Stretching zero-point energy of dibromogermane

Consider the 4 bonds of dibromogermane (SMILES [Br][GeH2][Br]), leaving out all other motion: 1 and 2 are Ge–Br (2.322 Å, a = 1.43 Å⁻¹); 3 and 4 are Ge–H (1.536 Å, a = 1.47 Å⁻¹). With Δrᵢ a bond's extension and aᵢ its Morse parameter, let xᵢ = aᵢΔrᵢ ∈ ℝ, pᵢ = −i∂/∂xᵢ and yᵢ = 1 − exp(−xᵢ). Wilson's kinetic matrix and B3LYP/def2-SVP force constants, rounded and without couplings under 0.4%, give symmetric matrices g and f. In cm⁻¹, H = p·gp + y·fy, with

p·gp = 0.903(p₁² + p₂²) + 36.6(p₃² + p₄²) − 0.32p₁p₂ − 0.3(p₁p₃ + p₁p₄ + p₂p₃ + p₂p₄) − 0.41p₃p₄,
y·fy = 26100(y₁² + y₂²) + 31900(y₃² + y₄²) + 3000y₁y₂ + 360(y₁y₃ + y₁y₄ + y₂y₃ + y₂y₄).

Bound its lowest eigenvalue E. All claims are about this model, not about experiment.

Bounds, including any figure marked "at least", are rounded outwards (lower ones down, upper ones up); within lower bounds, ε and d·η/2 are rounded up, and the bonds' energies down, while the full N is shrunk slightly. The percentages below come from the printed numbers.

Uncoupled, each bond would be a Morse oscillator with energy √(gᵢᵢfᵢᵢ) − gᵢᵢ/4, in all 2·153.294 + 2·1071.378 = 2449.344. Since |2gᵢⱼpᵢpⱼ| ≤ ε(gᵢᵢpᵢ² + gⱼⱼpⱼ²) for ε = |gᵢⱼ|/√(gᵢᵢgⱼⱼ), and likewise for f, paying for the cross terms leaves the shares (0.768, 0.768, 0.94, 0.94) of the gᵢᵢ and (0.928, 0.928, 0.986, 0.986) of the fᵢᵢ. So E ≥ 2·129.43 + 2·1031.65 = 2322.16, and with one quantum in bond 1 the next level is at least 2579.98.

Completing a square with any vector field F(x) gives p·gp ≥ div F − F·g⁻¹F. Take F = N(y − η) for a matrix N with diagonal d, so that div F = Σdᵢ(1 − yᵢ), and put η = f⁻¹d/2. What remains is a quadratic form, and

E ≥ tr N − d·η/2 whenever f − Nᵀg⁻¹N ⪰ 0.

For N = diag(134.2, 134.2, 1067.8, 1067.8) that matrix has the pivots 5470, 4590, 461, 3.84, and E ≥ 2404 − 18.15. The choice N = √(gf) makes the matrix vanish. Its trace is half the sum of the harmonic frequencies 285.9, 323.4, 2154.9, 2167.1, which before their rounding is at least 2465.6494. It has d = (152.32, 152.32, 1080.51, 1080.51) and η = (0.00254, 0.00254, 0.0169, 0.0169), whose unrounded values give d·η/2 ≤ 18.6551. A rounded version that passes the test exactly is N = [152.31, −9.39, −3.81, −3.81; −9.39, 152.31, −3.81, −3.81; 1.98, 1.98, 1080.47, −3.04; 1.98, 1.98, −3.04, 1080.47], which gives 2446.906.

From above, take the product of exp(−bᵢ(1 − mᵢ)xᵢ + bᵢyᵢ), with b = (170, 170, 29.52, 29.52) and means ⟨y⟩ = m = (0.00256, 0.00256, 0.0169, 0.0169). Its energy is 1215.29 (kinetic) + 1215.50 (variances) + 18.65 (m·fm). Ritz's method multiplies it by polynomials in y. Each distance below is to the best opposite bound, 2446.997125 or 2446.997202, relative to the anharmonic correction 18.6551.

method | bound | distance | time
N diagonal | ≥ 2385.85 | 328% | 20 ms
N full (16 entries) | ≥ 2446.9943 | 0.016% | 7 ms
degree 0 (1 function) | ≤ 2449.5 | 13% | 30 ms
degree 2 (15 functions) | ≤ 2447.024 | 0.14% | 30 ms
degree 4 (70 functions) | ≤ 2446.99752 | 0.0021% | 50 ms
degree 6 (210 functions) | ≤ 2446.997202 | 0.00041% | 50 ms

Temple's inequality, with the variance 0.01007 at degree 6 and the next level's bound 2579.98, gives E ≥ 2446.997125. That beats the full N. So 2446.997125 ≤ E ≤ 2446.997202 for dibromogermane, and the uncoupled value is too high by at least 2.3.

Forcing some entries of N to zero, and maximizing its trace again, shows what the 3 kinds of pair with the largest |NᵢⱼNⱼᵢ| are worth; the loss is the fall in the lower bound. Couplings are relative to the geometric mean of the diagonal, and the correlation of the y's is the Ritz state's.

pairs | bonds | in g | in f | correlation | loss
(1,2) | Ge–Br, Ge–Br | −0.177 | 0.057 | −0.118 | 19
(3,4) | Ge–H, Ge–H | −0.006 | 0 | −0.003 | 6.0
(1,3) (1,4) (2,3) (2,4) | Ge–Br, Ge–H | −0.026 | 0.006 | −0.011 | 18

For other masses, recalculate the full N, and the Ritz value at degree 6 with b and m adapted to the new g. A deuteron on bond 3 makes g₃₃ = 18.54 and 2139.9013 ≤ E ≤ 2139.9043.

Gaps and ratios use the printed bounds unless stated. Intermediate decimals and uncertified values are each rounded from full precision. The final lower bound is from Temple's inequality. The rounded N that is printed proves less.